Interstitial ordering on the ABC-stacked triangular lattice, with a hard core, V₅ and V₆

The infinite ABC-stacked triangular lattice consists of the integer points (x, y, z) with x − y ≡ z mod 3, with metric R² = x² + xy + y² + 4z². Each site has an occupation n = 0 or 1, and H = Σ V nᵢnⱼ, counting each pair once, with couplings labelled by symmetry class. No two particles may form a pair of class 1, 2, 3 or 4. The particles model guest atoms in the galleries of a layered oxide, ignoring any lower symmetry of the host.

class | R² | example | pairs per site
1 | 3 | (0,0,0) to (1,1,0) | 3
2 | 5 | (0,0,0) to (1,0,1) | 3
3 | 8 | (0,0,0) to (0,2,1) | 3
4 | 9 | (0,0,0) to (3,0,0) | 3
5 | 11 | (0,0,0) to (2,1,1) | 6
6 | 12 | (0,0,0) to (2,2,0) | 3

Bound the least energy per site E₀ at each filling θ from 0 to close packing, for (V₅, V₆) = (−2, 1), (5, −1), (6, 1), (1, 1) and (20, 17).

With spatial averages θ = ⟨n⟩ and P = ⟨nᵢnⱼ⟩, the energy per site is E = 6V₅P₅ + 3V₆P₆. An inequality that holds in every state of a small cluster can be averaged over all the cluster's symmetry images. That makes it a linear constraint on these moments in any configuration, periodic or not. Below, a, b, c, … are the values on a cluster's sites, in order, and brackets give the classes of their pairs. Coexisting domains of two structures attain the chord between their points (θ, E). Kanamori's method proves a chord to be E₀ by writing E minus the chord as a sum of nonnegative terms.

For (−2, 1), E = −12P₅ + 3P₆. A search of periodic cells suggests these structures, with moments (θ, P₅, P₆):
I: the empty lattice; (0, 0, 0); E = 0
II: particles only where 2x − y ≡ 0 mod 7 (7-site cell); (1/7, 1/14, 0); E = −6/7
III: particles only where 7x + 2y − z ≡ 0 mod 18 (6-site cell); (1/6, 1/12, 1/18); E = −5/6

On the triangle a (0,0,0), b (−1,2,0), c (2,1,1) [ab excluded; ac, bc in class 5], the integer N = a+b−c has ⟨N⟩ = θ and ⟨N²⟩ = 3θ − 4P₅, so N(N−1) ≥ 0 gives L₁ = θ − 2P₅ ≥ 0.
Chord I–II is exact, as E + 6θ = 6L₁ + 3P₆ ≥ 0.
On the centred hexagon a (2,−1,0), b (0,0,0), c (3,0,0), d (1,1,0), e (−1,2,0), f (2,2,0), g (0,3,0) [ab, ac, ad, ae, af, bc, bd, be, bg, cd, cf, cg, de, df, dg, ef, eg, fg excluded; ag, bf, ce in 6], N = a+b+c+d+e+f+g has ⟨N⟩ = 7θ and ⟨N²⟩ = 7θ + 6P₆, so (N−1)(N−2) ≥ 0 gives L₂ = 1 − 7θ + 3P₆ ≥ 0.
Chord II–III is exact, as E − (θ − 1) = 6L₁ + L₂ ≥ 0.
On the octahedron a (0,0,0), b (1,1,0), c (−1,2,0), d (1,0,1), e (−1,1,1), f (0,2,1) [all pairs excluded], only one particle fits, so L₃ = 1 − 6θ ≥ 0.
Also 1/6 − θ = (1/6)L₃, so III is close-packed.

So at chemical potential μ the ground state has θ = 1/7 for −6 < μ < 1. A linear program at fixed θ also bounds E₀, starting from the range that the one-site moment leaves each term alone (Fréchet's inequalities). The table gives its bound at the θ of II and III as larger clusters are admitted, and the worst gap there, relative to |E| = 6/7 of II.

θ | 1/7 | 1/6 | gap
each term alone (Fréchet) | −12/7 | −2 | 136%
plus L on ≤ 3 sites | −6/7 | −1 | 19%
plus L on ≤ 6 sites | −6/7 | −1 | 19%
plus L on ≤ 7 sites | −6/7 | −5/6 | 0

For (5, −1), E = 30P₅ − 3P₆. The candidates are:
I: θ = 0, E = 0
IV: particles only at (0,0,0), with periods (4,−2,0), (2,2,0), (2,0,2) (8-site cell); (1/8, 0, 1/8); E = −3/8
III: θ = 1/6, E = 7/3

On a (1,−1,−1), b (2,0,−1), c (1,−2,0), d (2,−1,0), e (3,0,0), f (−2,1,0), g (−1,2,0), k (0,3,0), l (−1,1,1), m (0,2,1), add these lines, whose means follow the arrows:
  c + d + e + f + g + k → 6θ
  −(af + ag + bg + bk + cl + dl + dm + em) → −8P₅
  −(ce + cg + df + dk + eg + fk) → −6P₆
Over 63 allowed states the least sum is 0, so L₄ = 3θ − 4P₅ − 3P₆ ≥ 0.
Chord I–IV is exact, as E + 3θ = L₄ + 34P₅ ≥ 0.
On a (0,0,0), b (1,1,0), c (−1,2,0), d (0,3,0), e (1,0,1), f (−1,1,1), g (2,1,1), k (0,2,1) [ab, ac, ad, ae, af, ak, bc, bd, be, bf, bg, bk, cd, ce, cf, ck, dg, dk, ef, eg, ek, fg, fk, gk excluded; ag, cg, de, df in 5], N = a+b+c+d+e+f+g+k has ⟨N⟩ = 8θ and ⟨N²⟩ = 8θ + 8P₅, so (N−1)(N−2) ≥ 0 gives L₅ = 1 − 8θ + 4P₅ ≥ 0.
Chord IV–III is exact, as E − (65θ − 17/2) = L₄ + (17/2)L₅ ≥ 0.
So θ = 1/8 for −3 < μ < 65. At θ = 1/6 the linear program's bound, with Fréchet's inequalities always kept, drops from 7/3 to 2 without L₄ and −1/2 without L₅. No other single L matters there.

For (6, 1), E = 36P₅ + 3P₆. The candidates are:
I: θ = 0, E = 0
V: particles only where x − 2y + z ≡ 0 mod 11 (11-site cell); (1/11, 0, 0); E = 0
IV: θ = 1/8, E = 3/8
III: θ = 1/6, E = 19/6

Chord I–V is exact, as E = 36P₅ + 3P₆ ≥ 0.
On a (2,−1,0), b (0,0,0), c (3,0,0), d (1,1,0), e (−1,2,0), f (2,2,0), g (0,3,0), k (2,−2,1), l (0,−1,1), m (3,−1,1), o (1,0,1), p (−1,1,1), r (2,1,1), s (0,2,1), t (1,−1,2), u (2,0,2), v (0,1,2), w (1,2,2), add:
  2w − (u + v) − 2(a + b + d + k + l + m + o + p + r + s + t) → −22θ
  2(ap + as + bm + br + ck + dk + dl + el + kv + lu + mv + pu + rt + st) → 28P₅
  2(ks + lr + mp) → 6P₆
  2(at + bt) + au + bv + du + dv − (cu + ev) − 2(dw + fw + gw) → 0, in a further class 7′, with R² = 17
  2dt + av + bu − 2(cw + ew) → 0, in a further class 8, with R² = 20
Over 158 allowed states the least sum is −2, so L₆ = 1 − 11θ + 14P₅ + 3P₆ ≥ 0.
Chord V–IV is exact, as E − (11θ − 1) = L₆ + 22P₅ ≥ 0.
On a (2,−1,0), b (0,0,0), c (3,0,0), d (1,1,0), e (−1,2,0), f (2,2,0), g (0,3,0), k (2,−2,1), l (0,−1,1), m (3,−1,1), o (1,0,1), p (−1,1,1), r (2,1,1), s (0,2,1), t (1,3,1), u (1,−1,2), v (2,0,2), w (0,1,2), β (1,2,2), add:
  −(f + g) − 3(a + b + c + d + e + m + p) − 4(k + l + t) − 8(u + v + w + β) − 11(o + r + s) → −100θ
  8(ru + su) + 4(kw + lv + mw + mβ + pv + pβ + tv + tw) + 3(as + br + cs + er) + fo + go − (ap + bm) → 60P₅
  4(ks + lr) + 3ce + ag + bf − mp → 12P₆
  4(kβ + lβ) − (cp + em) − 3(fp + gm) → 0, in a further class 7, with R² = 17
  4tu − 2(fk + gl) → 0, in a further class 8′, with R² = 20
Over 211 allowed states the least sum is −11, so L₇ = 11 − 100θ + 60P₅ + 12P₆ ≥ 0.
Chord IV–III is exact, as E − (67θ − 8) = (21/11)L₄ + (8/11)L₇ ≥ 0.
So θ = 1/11 for 0 < μ < 11 and θ = 1/8 for 11 < μ < 67.

For (1, 1), E = 6P₅ + 3P₆. The candidates are:
I: θ = 0, E = 0
V: θ = 1/11, E = 0
VI: particles only at (0,0,0), with periods (−1,3,−1), (4,−1,−1), (0,1,2) (9-site cell); (1/9, 1/54, 0); E = 1/9
III: θ = 1/6, E = 2/3

Chord I–V is exact, as E = 6P₅ + 3P₆ ≥ 0.
On a (1,−1,−1), b (−1,0,−1), c (2,0,−1), d (0,1,−1), e (1,2,−1), f (1,−2,0), g (−1,−1,0), k (2,−1,0), l (0,0,0), m (3,0,0), o (−2,1,0), p (1,1,0), r (−1,2,0), s (2,2,0), t (0,3,0), u (0,−1,1), v (1,0,1), w (−1,1,1), β (2,1,1), γ (0,2,1), add:
  −2(a + b + c + e + f + g + m + o + s + t + u + w + β + γ) − 4(k + l + p + r) → −44θ
  2(ao + ar + bk + bp + cr + ct + df + dg + dm + ds + ek + el + fw + gv + kw + kγ + lβ + mγ + ov + pu + ru + rβ + sv + tv) → 48P₅
  2(be + fr + gp + ko + kt + ls + mr + uβ) → 16P₆
  2(au + bu + bw + cβ + eβ + eγ) − 2(av + cv + dw + dγ) − 4dv → 0, in class 7′
  2(aw + cγ) − (bv + du + dβ + ev) → 0, in class 8
Over 237 allowed states the least sum is −4, so L₈ = 1 − 11θ + 12P₅ + 4P₆ ≥ 0.
Chord V–VI is exact, as E − ((11/2)θ − 1/2) = (1/2)L₈ + P₆ ≥ 0.
On a (2,−1,0), b (0,0,0), c (3,0,0), d (1,1,0), e (−1,2,0), f (2,2,0), g (0,3,0), k (1,0,1), l (2,1,1), m (0,2,1) [ab, ac, ad, ae, af, ak, al, bc, bd, be, bg, bk, bm, cd, cf, cg, ck, cl, de, df, dg, dk, dl, dm, ef, eg, ek, em, fg, fl, fm, gl, gm, kl, km, lm excluded; am, bl, cm, el, fk, gk in 5; ag, bf, ce in 6], N = a+b+c+d+e+f+g+k+l+m has ⟨N⟩ = 10θ and ⟨N²⟩ = 10θ + 12P₅ + 6P₆, so (N−1)(N−2) ≥ 0 gives L₉ = 1 − 10θ + 6P₅ + 3P₆ ≥ 0.
Chord VI–III is exact, as E − (10θ − 1) = L₉ ≥ 0.
So θ = 1/11 for 0 < μ < 11/2 and θ = 1/9 for 11/2 < μ < 10.

For (20, 17), E = 120P₅ + 51P₆. The candidates are:
I: θ = 0, E = 0
V: θ = 1/11, E = 0
VI: θ = 1/9, E = 20/9
VII: particles only where x − 2y + z ≡ 0 mod 8 (8-site cell); (1/8, 1/48, 1/24); E = 37/8
III: θ = 1/6, E = 77/6

Chord I–V is exact, as E = 120P₅ + 51P₆ ≥ 0.
Chord V–VI is exact, as E − (110θ − 10) = 10L₈ + 11P₆ ≥ 0.
On a (1,−2,0), b (−1,−1,0), c (2,−1,0), d (0,0,0), e (3,0,0), f (−2,1,0), g (1,1,0), k (−1,2,0), l (2,2,0), m (−3,3,0), o (0,3,0), p (−2,4,0), r (2,−2,1), s (0,−1,1), t (3,−1,1), u (−2,0,1), v (1,0,1), w (−1,1,1), β (2,1,1), γ (−3,2,1), ζ (0,2,1), η (−2,3,1), κ (1,3,1), ξ (−1,4,1), add:
  −3(c + f + o + s + β + η) − 4(d + g + k + v + w + ζ) → −42θ
  3(cw + cζ + dβ + dη + fv + fζ + gs + gη + ks + kβ + ov + ow) → 36P₅
  2(cf + co + fo + sβ + sη + βη) → 12P₆
  2(cη + fβ + os) − (aγ + bt + eξ + lr + mκ + pu) → 0, in class 8′
Over 717 allowed states the least sum is −4, so L₁₀ = 2 − 21θ + 18P₅ + 6P₆ ≥ 0.
Chord VI–VII is exact, as E − (173θ − 17) = 11L₉ + 3L₁₀ ≥ 0.
On a (2,−1,0), b (0,0,0), c (3,0,0), d (−1,2,0), e (2,2,0), f (0,3,0), g (2,−2,1), k (0,−1,1), l (3,−1,1), m (1,0,1), o (4,0,1), p (−1,1,1), r (2,1,1), s (0,2,1), t (3,2,1), u (1,3,1), v (1,−1,2), w (2,0,2), β (0,1,2), γ (3,1,2), ζ (1,2,2), add:
  −(p + u) − 2(g + k + o + t + v + γ) − 4(m + r + s + w + β + ζ) → −38θ
  2(gβ + kw + lβ + lζ + mγ + oζ + pw + pζ + rv + sv + sγ + tw + uw + uβ) − (ap + bl + cu + el) → 24P₅
  2(gs + kr + mt + os) − (lp + lu) → 6P₆
  2(gζ + kζ + oβ + tβ) − (au + bu + cp + ep) − 2(dl + fl) → 0, in class 7
Over 347 allowed states the least sum is −4, so L₁₁ = 2 − 19θ + 12P₅ + 3P₆ ≥ 0.
Chord VII–III is exact, as E − (197θ − 20) = 14L₉ + 3L₁₁ ≥ 0.
So θ = 1/11 for 0 < μ < 110, θ = 1/9 for 110 < μ < 173 and θ = 1/8 for 173 < μ < 197.

The searches whose results were kept took 1 s, with candidate clusters and inequalities already listed.